Thermal correlation of the spin-½ anisotropic XY antiferromagnet in a field on the Cairo pentagonal lattice at T = 10

The infinite Cairo pentagonal lattice has sites A to F in each cell (x,y). The bonds are A–B, A–C, A–E(0,−1), B–C(1,0), B–D, B–F(0,−1), C–E, D–E, D–F, E–F(−1,0) and their translates, where a bare letter means cell 0. Each site has Pauli matrices X, Y, Z, and H is the sum of 2 XᵢXⱼ + YᵢYⱼ over bonds and −Zᵢ over sites. Bound ⟨X₁X₂⟩, where spin 1 is on A and spin 2 is on B, in any equilibrium state at temperature T = 10 that has all of H's symmetries.

Bounds are rounded outwards (lower ones down, upper ones up), unless marked "about". Gaps come from the printed numbers.

In equilibrium no local operator a can lower the free energy, which gives the energy–entropy balance ⟨a†[H,a]⟩/T ≥ ⟨a†a⟩ ln(⟨a†a⟩/⟨aa†⟩). The right side is convex, and so at least its tangent (1 + t)⟨a†a⟩ − c⟨aa†⟩ whenever c ≥ eᵗ.

Number the nearby sites 3 = C, 4 = E(0,−1), 5 = C(1,0), 6 = D, 7 = F(0,−1). Then [H, X₁] = −2iZ₁Y₂ − 2iZ₁Y₃ − 2iZ₁Y₄ − 2iY₁ and [H, Z₁] = −4iY₁X₂ + 2iX₁Y₂ − 4iY₁X₃ + 2iX₁Y₃ − 4iY₁X₄ + 2iX₁Y₄, and so on. Symmetry, with complex conjugation, reduces the averages needed below to m₁ = ⟨X₁X₂⟩, m₂ = ⟨Z₂⟩, m₃ = ⟨Y₁Y₂⟩, m₄ = ⟨Z₁⟩, m₅ = ⟨Y₁Y₃⟩, m₆ = ⟨X₁X₃⟩, m₇ = ⟨X₂X₃⟩ and m₈ = ⟨X₂X₄⟩. Each inequality is scaled to whole numbers.

For a lower bound:
a = −iY₁ + Z₁X₂ has ⟨a†a⟩ = 2 − 2m₁, ⟨aa†⟩ = 2 + 2m₁ and ⟨a†[H,a]⟩ = 8 − 16m₁ + 2m₂ − 8m₃ + 2m₄ − 2m₅ − 8m₆ + 8m₇ + 8m₈, and with t = 3/2, c = 9/2 gives 24 + 62m₁ + m₂ − 4m₃ + m₄ − m₅ − 4m₆ + 4m₇ + 4m₈ ≥ 0.
As no m exceeds 1 in size, m₁ ≥ −43/62, about −0.694.

For an upper bound:
a = −iY₂ has ⟨a†a⟩ = 1, ⟨aa†⟩ = 1 and ⟨a†[H,a]⟩ = −16m₁ + 2m₂, and with t = 0, c = 1 gives −8m₁ + m₂ ≥ 0.
a = X₂ − iY₂ has ⟨a†a⟩ = 2 + 2m₂, ⟨aa†⟩ = 2 − 2m₂ and ⟨a†[H,a]⟩ = 4 − 16m₁ + 4m₂ − 8m₃, and with t = 1/2, c = 5/3 gives 11 − 24m₁ − 89m₂ − 12m₃ ≥ 0.
Added with weights 83, 1, these make 11 − 688m₁ − 6m₂ − 12m₃ ≥ 0. As no m exceeds 1 in size, m₁ ≤ 29/688, about 0.042.

Imposing this for every a on k connected sites, at 12 equally spaced t up to ±1.1, with stationarity and positive density matrices on k + 1 sites, is a semidefinite program. Gaps are relative to the size of the last interval's midpoint, −0.226.
k | shapes of k sites | unknown averages | m₁ ≥ | m₁ ≤ | gap | time
1 | 2 | 8 | −1.000 | 0.016 | 450% | 0.2 s
2 | 2 | 44 | −0.499 | −0.053 | 197% | 0.4 s
3 | 4 | 345 | −0.346 | −0.106 | 106% | 11 s

At k = 3, the range is [−0.930, 0.975] without the balance inequalities, [−0.638, −0.102] with only the negative t, [−0.348, −0.094] with only the positive t, and [−0.360, −0.103] with four t up to ±0.9. Leaving out stationarity gives [−0.349, −0.103]. At other temperatures, with the t spaced to suit, it is [−0.058, −0.043] at T = 40, [−0.135, −0.075] at T = 20, [−0.570, −0.107] at T = 5 and [−0.767, −0.068] at T = 5/2.